The vorticity at which a superconducting disc nucleates in a non-uniform field

The linearized Ginzburg–Landau operator H = (−i∇ − A)² acts on the continuum disc r < 1, with ∂ψ/∂r = −2ψ at r = 1. The field is B = −4 + 4r², plus a line of 0.5 flux quanta at the centre, where ψ vanishes, so A_φ = 0.5/r − 2r + r³. Which angular factor e^(imφ) has the lowest level E, and what is E?

Bounds are rounded outwards (lower ones down, upper ones up). Gaps come from the printed numbers.

The enclosed flux is Φ = 0.5 − 2r² + r⁴ quanta, and sector m has the potential (m − Φ)²/r². Since −0.5 ≤ Φ ≤ 0.5, any m < −1 or m > 1 has a higher potential everywhere than the nearer of those two, and can't be lowest. Put x = r² and write the radial function as r^|m − 0.5| f(x). For f > 0 obeying the boundary conditions, a sector's lowest level lies within the range of Hf/f (Barta). When its numerator and denominator are expanded in x^j(1 − x)^(n − j), with n the larger degree, Hf/f is a weighted mean of the ratios of their coefficients. Numerical solutions suggest separating the sectors at 6.

m = 0: Hf = −4x f″ − 6f′ − (2 − 5x + 4x² − x³)f, with f′(1) = −(5/4)f(1).
  f = 10 − 7x + x², f′ = −7 + 2x,
  Hf/f = (22 + 44x − 77x² + 43x³ − 11x⁴ + x⁵)/(10 − 7x + x²).
The ratios are 22/10 ≈ 2.20, 154/43 ≈ 3.58, 319/73 ≈ 4.37, 296/61 ≈ 4.85, 130/25 ≈ 5.20, 22/4 ≈ 5.50, all below 6.

m = −1: Hf = −4x f″ − 10f′ − (6 − 7x + 4x² − x³)f, with f′(1) = −(7/4)f(1).
  f = 17 − 21x + 10x² − 2x³, f′ = −21 + 20x − 6x²,
  Hf/f = (108 − 35x − 167x² + 183x³ − 75x⁴ + 18x⁵ − 2x⁶)/(17 − 21x + 10x² − 2x³).
The ratios are 108/17 ≈ 6.35, 613/81 ≈ 7.57, 1278/160 ≈ 7.99, 1325/168 ≈ 7.89, 742/99 ≈ 7.49, 222/31 ≈ 7.16, 30/4 ≈ 7.50, all above 6.

m = 1: Hf = −4x f″ − 6f′ + (2 + 3x − 4x² + x³)f, with f′(1) = −(5/4)f(1).
  f = 10 − 7x + x², f′ = −7 + 2x,
  Hf/f = (62 − 4x − 59x² + 41x³ − 11x⁴ + x⁵)/(10 − 7x + x²).
The ratios are 62/10 ≈ 6.20, 306/43 ≈ 7.12, 545/73 ≈ 7.47, 460/61 ≈ 7.54, 188/25 ≈ 7.52, 30/4 ≈ 7.50, all above 6.

So the ground state has m = 0. Polynomials fitted to flatten Hf/f about the numerical energies, checked exactly, for it and for m = 1, which lies about 3.09 higher:
degree | E ≥ | E ≤ | m = 1 level ≥ | ≤ | E's gap/splitting | seconds
3 | 3.88 | 4.25 | 7.03 | 7.29 | 0.12 | 0.01
4 | 4.071 | 4.120 | 7.167 | 7.200 | 0.016 | 0.02
6 | 4.09737 | 4.09795 | 7.18418 | 7.18452 | 1.9e-4 | 0.02
8 | 4.0976619 | 4.0976664 | 7.1843517 | 7.1843541 | 1.5e-6 | 0.03

The candidate sectors' lowest levels are about 7.518 (m = −1), 4.098 (m = 0) and 7.184 (m = 1).

The lowest sector as B is scaled, with the flux line fixed:
factor | m | lower | upper
0.3 | 0 | 4.3502 | 4.3503
0.55 | 0 | 4.1595 | 4.1596
0.85 | 0 | 4.0785 | 4.0786
1 | 0 | 4.0976 | 4.0977
1.1 | 0 | 4.1321 | 4.1322
So E is lower at factor 0.55 than at 0.3, although the field is stronger.